Sum-rule bounds on the Van Vleck susceptibility of OCSe

OCSe is linear, in the order O–C–Se along z. It has O–C = 1.16 Å and C–Se = 1.72 Å. Ĥ is the Coulomb Hamiltonian of 6 electrons (42 more are frozen) in 6 orbitals: 12σ² 5π⁴ of Hartree–Fock (RHF) in aug-cc-pVDZ, and the 3 virtual combinations spanning their coupled response to a magnetic field along x. Its rounded integrals define a finite-basis problem, not the continuum one. Energies are in Eh, with totals counted from E(RHF) = −2512.571 Eh. The Fock levels are 12σ −0.614 (69% on Se), 5π −0.388 (83% on Se), v₁ 0.238 (63% on C), v₂ 0.346 and v₃ 0.602. Percentages are uncertified weights of orbitals on atoms and, below, of vectors in excitations i → a of the RHF determinant (only the largest are listed).

ψ is the lowest of 52 ¹A₁ states (in C₂v). An excited state n, at ω above it, has strength s = |⟨n|L_x|ψ⟩|², with the electrons' angular momentum taken about the centre of nuclear charge. Bound ξ_xx = ½Σs/ω in atomic units, from the sums m_k = Σsωᵏ, which are expectation values in ψ, and a sharp floor under ω. Bounds are rounded outwards. Widths are taken from the printed bounds; other table entries, intermediate steps and diagnostics use unrounded values.

L_x takes ψ into 43 excited ¹B₂ states, as 42% 5π → v₂, 30% 12σ → v₁ and 27% 5π → v₃. The lowest (90% 5π → v₂) has ω ≥ Δ = 0.510. Both ψ and Δ come from an untimed diagonalization, and are then verified. The sums are m₀ = 8.10484, m₁ = 5.32466, m₂ = 3.62567 and m₃ = 2.56688. Putting every ω at Δ gives Unsöld's ξ_xx ≤ ½m₀/Δ = 4.0524/0.510 ≈ 7.95. The mean is a₁ = m₁/m₀ = 0.65697, so by convexity ξ_xx ≥ 4.0524/0.65697 ≈ 6.16. With the variance b₁² = m₂/m₀ − a₁² ≈ 0.01573, the worst case is a 2×2 matrix with elements a₁, b₁ and a* that has one level at Δ. That needs a* = 0.510 + 0.01573/(0.65697 − 0.510) ≈ 0.6170, so ξ_xx ≤ 4.0524/(0.65697 − 0.01573/0.6170) ≈ 6.42. From m₃ the true element is a₂ ≈ 0.7931, and 4.0524/(0.65697 − 0.01573/0.7931) ≈ 6.360 is a lower bound again. In general the sums through m_2k fix k Lanczos steps, and ξ_xx = ½m₀/(a₁ − b₁²/(a₂ − b₂²/…)). As the derivatives of 1/ω alternate in sign, this is too low when cut off after a_k (Gauss), and too high when closed by the a* that puts a pole at Δ (Radau):
k | a_k | b_k | a* | ξ_xx ≥ | ≤ | width/middle
1 | 0.6570 | 0.1254 | 0.6170 | 6.16 | 6.42 | 4.1%
2 | 0.7931 | 0.2568 | 0.8846 | 6.360 | 6.381 | 0.33%
3 | 1.226 | 0.3421 | 0.8526 | 6.3748 | 6.3768 | 0.031%
4 | 1.686 | 0.4971 | 0.8065 | 6.37574 | 6.37598 | 0.0038%

The 4 steps take 0.5 ms. At k = 2, Gauss puts the rounded strengths 5.985 at 0.582 and 2.120 at 0.868, and Radau 2.685 at 0.510, 5.157 at 0.710 and 0.262 at 1.114. The uncertified spectrum's main lines are 1.35 at 0.510 (90% 5π → v₂), 3.15 at 0.574 (87% 12σ → v₁) and 3.50 at 0.772 (96% 5π → v₃). Radau's pole at Δ gives 41% of its bound, and the real level 21% of ξ_xx. The upper side has 24% of the unrounded slack.

For comparison, coupled Hartree–Fock with all electrons and all of aug-cc-pVDZ gives ξ_xx = 34.2 (uncertified).